A sum of squares for free fermions on a square

The c are fermion operators, and n = c†c. There are N particles. Enclose the lowest eigenvalue E₀ of
  (a) H = −(c†₁c₂ + c†₁c₄ + c†₂c₃ + c†₃c₄ + h.c.); N = 2
  (b) H = −(c†₁c₂ + 3c†₁c₄ + 3c†₂c₃ + c†₃c₄ + h.c.); N = 2

(a) The aim is to write the energy as a constant plus squares A†A, whose means cannot be negative. H is unchanged by complex conjugation and the site permutations (1 2 3 4) and (1 3). Average the ground state over the group that these generate, and write ≃ between operators that then have equal means. Then H ≃ −8c†₁c₂. Take
  A₁ = c₁ − c₂ + c₃ − c₄
    A₁†A₁ = n₁ + n₂ + n₃ + n₄ − (c†₁c₂ − c†₁c₃ + c†₁c₄ + c†₂c₃ − c†₂c₄ + c†₃c₄ + h.c.) ≃ 4n₁ − 8c†₁c₂ + 4c†₁c₃
  A₂ = c†₁ + c†₂ + c†₃ + c†₄
    A₂†A₂ = 4 − n₁ − n₂ − n₃ − n₄ − (c†₁c₂ + c†₁c₃ + c†₁c₄ + c†₂c₃ + c†₂c₄ + c†₃c₄ + h.c.) ≃ 4 − 4n₁ − 8c†₁c₂ − 4c†₁c₃
Let W = A₁†A₁ + A₂†A₂, and compare it with the energy term by term:
operator | coefficient in W | in 2H
c†₁c₂ | −8 − 8 = −16 | −16
n₁ | 4 − 4 = 0 | 0
c†₁c₃ | 4 − 4 = 0 | 0
1 | 4 | 0
So 2H ≃ W − 4. As ⟨W⟩ ≥ 0, E₀ ≥ −2.

For an upper bound, take the product (unnormalized; a ket lists its sites' occupations, and its own creation operators stand in the order of those sites):
  |10⟩ + |01⟩ on sites 1 and 2, with ⟨c†₁c₂⟩ = 1/2
  |10⟩ + |01⟩ on sites 3 and 4, with ⟨c†₃c₄⟩ = 1/2
The blocks are created one after another. Between two of them, hopping has mean 0, and densities are independent. This gives −4·(1/2) = −2 from the hopping. So ⟨H⟩ = −2. The bounds meet, so E₀ = −2.

(b) H is unchanged by complex conjugation and the site permutations (1 2)(3 4) and (1 3)(2 4). Average the ground state over the group that these generate, and write ≃ between operators that then have equal means. Then H ≃ −4c†₁c₂ − 12c†₁c₄. Take
  A₁ = c₁ − c₂ + c₃ − c₄
    A₁†A₁ = n₁ + n₂ + n₃ + n₄ − (c†₁c₂ − c†₁c₃ + c†₁c₄ + c†₂c₃ − c†₂c₄ + c†₃c₄ + h.c.) ≃ 4n₁ − 4c†₁c₂ + 4c†₁c₃ − 4c†₁c₄
  A₂ = c†₁ + c†₂ + c†₃ + c†₄
    A₂†A₂ = 4 − n₁ − n₂ − n₃ − n₄ − (c†₁c₂ + c†₁c₃ + c†₁c₄ + c†₂c₃ + c†₂c₄ + c†₃c₄ + h.c.) ≃ 4 − 4n₁ − 4c†₁c₂ − 4c†₁c₃ − 4c†₁c₄
Let W = A₁†A₁ + A₂†A₂:
operator | in W | in 2H
c†₁c₂ | −4 − 4 = −8 | −8
c†₁c₄ | −4 − 4 = −8 | −24
n₁ | 4 − 4 = 0 | 0
c†₁c₃ | 4 − 4 = 0 | 0
1 | 4 | 0
So 2H ≃ W − 4 − 16c†₁c₄. As ⟨W⟩ ≥ 0 and products of n's have means in [0, 1] and the other terms in [−½, ½], E₀ ≥ (−4 − 8)/2 = −6.

For an upper bound, take the state:
  |1100⟩ + |1010⟩ − |0101⟩ − |0011⟩ on sites 1, 2, 3 and 4, with ⟨c†₁c₂⟩ = ⟨c†₃c₄⟩ = 0, ⟨c†₁c₄⟩ = ⟨c†₂c₃⟩ = 1/2
This gives −12·(1/2) = −6 from the hopping. So ⟨H⟩ = −6. The bounds meet, so E₀ = −6.